Interstitial ordering on the simple cubic lattice, with V₁, V₂, V₃ and V₄

The infinite simple cubic lattice consists of the integer points (x, y, z), with metric R² = x² + y² + z². Each site has an occupation n = 0 or 1, and H = Σ V nᵢnⱼ, counting each pair once, with couplings labelled by symmetry class. The particles model guest atoms in the large cages of a perovskite framework, ignoring any lower symmetry of the host.

class | R² | example | pairs per site
1 | 1 | (0,0,0) to (1,0,0) | 3
2 | 2 | (0,0,0) to (1,1,0) | 6
3 | 3 | (0,0,0) to (1,1,1) | 4
4 | 4 | (0,0,0) to (2,0,0) | 3

Bound the least energy per site E₀ at each filling θ from 0 to 1/2, for (V₁, V₂, V₃, V₄) = (3, 1, −2, 1), (−5, 4, 1, 1), (−20, 4, 4, 1), (3, 1, 1, −1) and (4, 1, 1, 1).

With spatial averages θ = ⟨n⟩ and P = ⟨nᵢnⱼ⟩, the energy per site is E = 3V₁P₁ + 6V₂P₂ + 4V₃P₃ + 3V₄P₄. An inequality that holds in every state of a small cluster can be averaged over all the cluster's symmetry images. That makes it a linear constraint on these moments in any configuration, periodic or not. Below, a, b, c, … are the values on a cluster's sites, in order, and brackets give the classes of their pairs. Coexisting domains of two structures attain the chord between their points (θ, E). Kanamori's method proves a chord to be E₀ by writing E minus the chord as a sum of nonnegative terms.

For (3, 1, −2, 1), E = 9P₁ + 6P₂ − 8P₃ + 3P₄. A search of periodic cells suggests these structures, with moments (θ, P₁, P₂, P₃, P₄):
I: the empty lattice; (0, 0, 0, 0, 0); E = 0
II: particles only at (0,0,0), with periods (1,1,1), (1,−1,1), (−1,1,1) (4-site cell); (1/4, 0, 0, 1/4, 1/4); E = −5/4
III: particles only where y + z ≡ 0 mod 2 (2-site cell); (1/2, 1/6, 1/6, 1/2, 1/2); E = 0

On the pair a (0,0,0), b (2,0,0) [in class 4], L₁ = ⟨b(1−a)⟩ = θ − P₄ ≥ 0.
On the triangle a (0,0,0), b (2,0,0), c (1,1,1) [ac, bc in class 3; ab in 4], the integer N = a+b−c has ⟨N⟩ = θ and ⟨N²⟩ = 3θ − 4P₃ + 2P₄, so N(N−1) ≥ 0 gives L₂ = θ − 2P₃ + P₄ ≥ 0.
Chord I–II is exact, as E + 5θ = L₁ + 4L₂ + 9P₁ + 6P₂ ≥ 0.
On the regular tetrahedron a (0,0,0), b (1,1,0), c (1,0,1), d (0,1,1) [all pairs in class 2], N = a+b+c+d has ⟨N⟩ = 4θ and ⟨N²⟩ = 4θ + 12P₂, so (N−1)(N−2) ≥ 0 gives L₃ = 1 − 4θ + 6P₂ ≥ 0.
On the square a (0,0,0), b (1,0,0), c (0,1,0), d (1,1,0) [ab, ac, bd, cd in 1; ad, bc in 2], N = a+b+c+d has ⟨N⟩ = 4θ and ⟨N²⟩ = 4θ + 8P₁ + 4P₂, so (N−1)(N−2) ≥ 0 gives L₄ = 1 − 4θ + 4P₁ + 2P₂ ≥ 0.
Chord II–III is exact, as E − (5θ − 5/2) = L₁ + 4L₂ + (1/4)L₃ + (9/4)L₄ ≥ 0.

So at chemical potential μ the ground state has θ = 1/4 for −5 < μ < 5. A linear program at fixed θ also bounds E₀, starting from the range that the one-site moment leaves each term alone (Fréchet's inequalities). The table gives its bound at the θ of II and III as larger clusters are admitted, and the worst gap there, relative to the 5/2 by which III beats a random arrangement with the same θ, which has E = 5/2.

θ | 1/4 | 1/2 | gap
each term alone (Fréchet) | −2 | −4 | 160%
plus L on ≤ 3 sites | −5/4 | −5/2 | 100%
plus L on ≤ 4 sites | −5/4 | 0 | 0

For (−5, 4, 1, 1), E = −15P₁ + 24P₂ + 4P₃ + 3P₄. The candidates are:
I: θ = 0, E = 0
IV: particles only where 2y − z ≡ 0 mod 5 (5-site cell); (1/5, 1/15, 0, 0, 1/15); E = −4/5
V: particles only where 2y + z ≡ 0 mod 4 (4-site cell); (1/4, 1/12, 0, 0, 1/6); E = −3/4
VI: particles only where 3y + z ≡ 0, 1 mod 6 (6-site cell); (1/3, 1/6, 1/18, 0, 2/9); E = −1/2
VII: particles only where z ≡ 0 mod 2 (2-site cell); (1/2, 1/3, 1/6, 0, 1/2); E = 1/2

On the tetrahedron a (0,0,0), b (1,0,0), c (0,1,0), d (0,0,1) [ab, ac, ad in 1; bc, bd, cd in 2], N = b+c+d−a has ⟨N⟩ = 2θ and ⟨N²⟩ = 4θ − 6P₁ + 6P₂, so N(N−1) ≥ 0 gives L₅ = θ − 3P₁ + 3P₂ ≥ 0.
On a (−1,0,0), b (0,0,0), c (1,0,0), d (0,1,0), e (0,0,1) [ab, bc, bd, be in 1; ad, ae, cd, ce, de in 2; ac in 4], N = a−b+c+d+e has ⟨N⟩ = 3θ and ⟨N²⟩ = 5θ − 8P₁ + 10P₂ + 2P₄, so N(N−1) ≥ 0 gives L₆ = θ − 4P₁ + 5P₂ + P₄ ≥ 0.
Chord I–IV is exact, as E + 4θ = L₅ + 3L₆ + 6P₂ + 4P₃ ≥ 0.
On the centred octahedron a (0,0,−1), b (0,−1,0), c (−1,0,0), d (0,0,0), e (1,0,0), f (0,1,0), g (0,0,1) [ad, bd, cd, de, df, dg in 1; ab, ac, ae, af, bc, be, bg, cf, cg, ef, eg, fg in 2; ag, bf, ce in 4], N = a+b+c−d+e+f+g has ⟨N⟩ = 5θ and ⟨N²⟩ = 7θ − 12P₁ + 24P₂ + 6P₄, so (N−1)(N−2) ≥ 0 gives L₇ = 1 − 4θ − 6P₁ + 12P₂ + 3P₄ ≥ 0.
Chord IV–V is exact, as E − (θ − 1) = 3L₅ + L₇ + 3P₂ + 4P₃ ≥ 0.
Chord V–VI is exact, as E − (3θ − 3/2) = (1/2)L₃ + 3L₅ + L₇ + 4P₃ ≥ 0.
On the sites of L₇, N = a+b+c−2d+e+f+g has ⟨N⟩ = 4θ and ⟨N²⟩ = 10θ − 24P₁ + 24P₂ + 6P₄, so (N−1)(N−2) ≥ 0 gives L₈ = 1 − θ − 12P₁ + 12P₂ + 3P₄ ≥ 0.
Chord VI–VII is exact, as E − (6θ − 5/2) = (3/2)L₃ + L₅ + L₈ + 4P₃ ≥ 0.
So θ = 1/5 for −4 < μ < 1, θ = 1/4 for 1 < μ < 3 and θ = 1/3 for 3 < μ < 6. At θ = 1/2 the linear program's bound, with Fréchet's inequalities always kept, drops from 1/2 to −1/4 without L₃ and 0 without L₈. No other single L matters there.

For (−20, 4, 4, 1), E = −60P₁ + 24P₂ + 16P₃ + 3P₄. The candidates are:
I: θ = 0, E = 0
VIII: particles only where z ≡ 0 mod 3 (3-site cell); (1/3, 2/9, 1/9, 0, 2/9); E = −10
VII: θ = 1/2, E = −29/2

On (0,0,0), (1,0,0), (0,1,0) [ab, ac in 1; bc in 2], (b+c−a)(b+c−a−1) ≥ 0 gives L₉ = θ − 2P₁ + P₂ ≥ 0.
On a (−1,0,0), b (0,0,0), c (1,0,0), d (0,1,1) [ab, bc in 1; bd in 2; ad, cd in 3; ac in 4], N = a−b+c+d has ⟨N⟩ = 2θ and ⟨N²⟩ = 4θ − 4P₁ − 2P₂ + 4P₃ + 2P₄, so N(N−1) ≥ 0 gives L₁₀ = θ − 2P₁ − P₂ + 2P₃ + P₄ ≥ 0.
Chord I–VIII is exact, as E + 30θ = 27L₉ + 3L₁₀ + 10P₃ ≥ 0.
On (0,0,0), (1,1,0), (0,0,1) [ac in 1; ab in 2; bc in 3], (b+c−a)(b+c−a−1) ≥ 0 gives L₁₁ = θ − P₁ − P₂ + P₃ ≥ 0.
Chord VIII–VII is exact, as E − (−27θ − 1) = L₈ + 20L₉ + 8L₁₁ + 8P₃ ≥ 0.
So θ = 1/3 for −30 < μ < −27. At θ = 1/2 the linear program's bound drops from −29/2 to −15 without L₈, −91/6 without L₉ and −15 without L₁₁. No other single L matters there.

For (3, 1, 1, −1), E = 9P₁ + 6P₂ + 4P₃ − 3P₄. The candidates are:
I: θ = 0, E = 0
IX: particles only at (0,0,0), with periods (2,0,0), (0,2,0), (0,0,2) (8-site cell); (1/8, 0, 0, 0, 1/8); E = −3/8
X: particles only at (0,0,0), with periods (1,0,1), (1,0,−1), (0,2,0) (4-site cell); (1/4, 0, 1/12, 0, 1/4); E = −1/4
XI: particles only at (0,0,0), (1,1,0), (1,0,1), with periods (2,0,0), (0,2,0), (0,0,2) (8-site cell); (3/8, 0, 1/4, 0, 3/8); E = 3/8
XII: particles only where x + y + z ≡ 0 mod 2 (2-site cell); (1/2, 0, 1/2, 0, 1/2); E = 3/2

Chord I–IX is exact, as E + 3θ = 3L₁ + 9P₁ + 6P₂ + 4P₃ ≥ 0.
On the cube a (0,0,0), b (1,0,0), c (0,1,0), d (1,1,0), e (0,0,1), f (1,0,1), g (0,1,1), k (1,1,1) [ab, ac, ae, bd, bf, cd, cg, dk, ef, eg, fk, gk in 1; ad, af, ag, bc, be, bk, ce, ck, df, dg, ek, fg in 2; ak, bg, cf, de in 3], N = a+b+c+d+e+f+g+k has ⟨N⟩ = 8θ and ⟨N²⟩ = 8θ + 24P₁ + 24P₂ + 8P₃, so (N−1)(N−2) ≥ 0 gives L₁₂ = 1 − 8θ + 12P₁ + 12P₂ + 4P₃ ≥ 0.
Chord IX–X is exact, as E − (θ − 1/2) = 3L₁ + (1/2)L₁₂ + 3P₁ + 2P₃ ≥ 0.
On the sites of L₁₂, N = a+b+c+d+e+f+g+k has ⟨N⟩ = 8θ and ⟨N²⟩ = 8θ + 24P₁ + 24P₂ + 8P₃, so (N−2)(N−3) ≥ 0 gives L₁₃ = 3 − 16θ + 12P₁ + 12P₂ + 4P₃ ≥ 0.
Chord X–XI is exact, as E − (5θ − 3/2) = 3L₁ + (1/2)L₁₃ + 3P₁ + 2P₃ ≥ 0.
On the rectangle a (0,0,0), b (1,1,0), c (0,0,1), d (1,1,1) [ac, bd in 1; ab, cd in 2; ad, bc in 3], N = a+b+c+d has ⟨N⟩ = 4θ and ⟨N²⟩ = 4θ + 4P₁ + 4P₂ + 4P₃, so (N−1)(N−2) ≥ 0 gives L₁₄ = 1 − 4θ + 2P₁ + 2P₂ + 2P₃ ≥ 0.
Chord XI–XII is exact, as E − (9θ − 3) = 3L₁ + (3/2)L₄ + (3/2)L₁₄ + P₃ ≥ 0.
So θ = 1/8 for −3 < μ < 1, θ = 1/4 for 1 < μ < 5 and θ = 3/8 for 5 < μ < 9. At θ = 1/2 the linear program's bound drops from 3/2 to 5/4 without L₄ and 5/4 without L₁₄. No other single L matters there.

For (4, 1, 1, 1), E = 12P₁ + 6P₂ + 4P₃ + 3P₄. The candidates are:
I: θ = 0, E = 0
XIII: particles only where 4x − y − 2z ≡ 0 mod 9 (9-site cell); (1/9, 0, 0, 0, 0); E = 0
XIV: particles only where 2x + 2y − z ≡ 0 mod 6 (6-site cell); (1/6, 0, 1/36, 0, 0); E = 1/6
XV: particles only where 4x − y − 2z ≡ 0, 3 mod 9 (9-site cell); (2/9, 0, 1/18, 1/36, 0); E = 4/9
XVI: particles only at (0,0,0), (2,1,0), (1,2,0), (1,0,1), (3,1,1), (0,2,1), (1,1,2), (0,1,3), with periods (2,2,2), (2,−2,2), (−2,2,2) (32-site cell); (1/4, 0, 1/16, 1/16, 0); E = 5/8
XVII: particles only where x + y − z ≡ 0 mod 3 (3-site cell); (1/3, 0, 1/6, 1/12, 0); E = 4/3
XII: θ = 1/2, E = 9/2

Chord I–XIII is exact, as E = 12P₁ + 6P₂ + 4P₃ + 3P₄ ≥ 0.
On a (0,0,−1), b (1,0,−1), c (0,−1,0), d (1,−1,0), e (0,0,0), f (1,0,0), g (2,0,0), k (0,1,0), l (1,1,0), m (0,0,1), o (1,0,1), add these lines, whose means follow the arrows:
  g − (a + b + c + d + e + f + k + l + m + o) → −9θ
  ab + ae + bf + cd + ce + df + ef + ek + em + fl + fo + kl + mo → 13P₁
  2(ac + ak + cm + km) + af + bd + be + bl + cf + de + do + el + eo + fk + fm + lo → 20P₂
  ad + al + bc + bk + co + dm + ko + lm → 8P₃
  2(am + ck) + bo + dl → 6P₄
  ao + bm + cl + dk − (ag + cg + gk + gm) → 0, in a further class 5, with R² = 5
Over 2¹¹ states the least sum is −1, so L₁₅ = 1 − 9θ + 13P₁ + 20P₂ + 8P₃ + 6P₄ ≥ 0.
Chord XIII–XIV is not proved: E − (3θ − 9/26) = (3/26)L₁₂ + (3/13)L₁₅ + (99/13)P₁ + (22/13)P₃ + (21/13)P₄ ≥ 0 falls 1/78 short, at moments (2/13, 0, 1/52, 0, 0) for which no structure was found.
On a (1,0,−1), b (0,−1,0), c (0,0,0), d (1,0,0), e (0,1,0), f (1,0,1) [ad, bc, cd, ce, df in 1; ac, bd, cf, de in 2; ab, ae, bf, ef in 3; af, be in 4], N = a+b+c+d+e+f has ⟨N⟩ = 6θ and ⟨N²⟩ = 6θ + 10P₁ + 8P₂ + 8P₃ + 4P₄, so (N−1)(N−2) ≥ 0 gives L₁₆ = 1 − 6θ + 5P₁ + 4P₂ + 4P₃ + 2P₄ ≥ 0.
Chord XIV–XV is not proved: E − (5θ − 7/10) = (2/5)L₁₂ + (3/10)L₁₆ + (57/10)P₁ + (6/5)P₃ + (12/5)P₄ ≥ 0 falls 1/30 short, at moments (1/5, 0, 1/20, 0, 0) for which no structure was found.
Chord XV–XVI is exact, as E − ((13/2)θ − 1) = (1/4)L₁₂ + (3/4)L₁₆ + (21/4)P₁ + (3/2)P₄ ≥ 0.
Chord XVI–XVII is exact, as E − ((17/2)θ − 3/2) = (1/4)L₁₃ + (3/4)L₁₆ + (21/4)P₁ + (3/2)P₄ ≥ 0.
On (0,0,0), (1,0,0), (2,0,0) [ab, bc in 1; ac in 4], (a+b+c−1)(a+b+c−2) ≥ 0 gives L₁₇ = 1 − 3θ + 2P₁ + P₄ ≥ 0.
On the sites of L₁₆, N = a+b+c+d+e+f has ⟨N⟩ = 6θ and ⟨N²⟩ = 6θ + 10P₁ + 8P₂ + 8P₃ + 4P₄, so (N−2)(N−3) ≥ 0 gives L₁₈ = 3 − 12θ + 5P₁ + 4P₂ + 4P₃ + 2P₄ ≥ 0.
Chord XVII–XII is exact, as E − (19θ − 5) = L₄ + L₁₇ + L₁₈ + P₁ ≥ 0.
So θ = 1/4 for 13/2 < μ < 17/2 and θ = 1/3 for 17/2 < μ < 19. This leaves out the structures next to an unproved chord. At θ = 1/2 the linear program's bound drops from 9/2 to 17/4 without L₄, 4 without L₁₇ and 17/4 without L₁₈. No other single L matters there.

The searches whose results were kept took 0.3 s, with candidate clusters and inequalities already listed.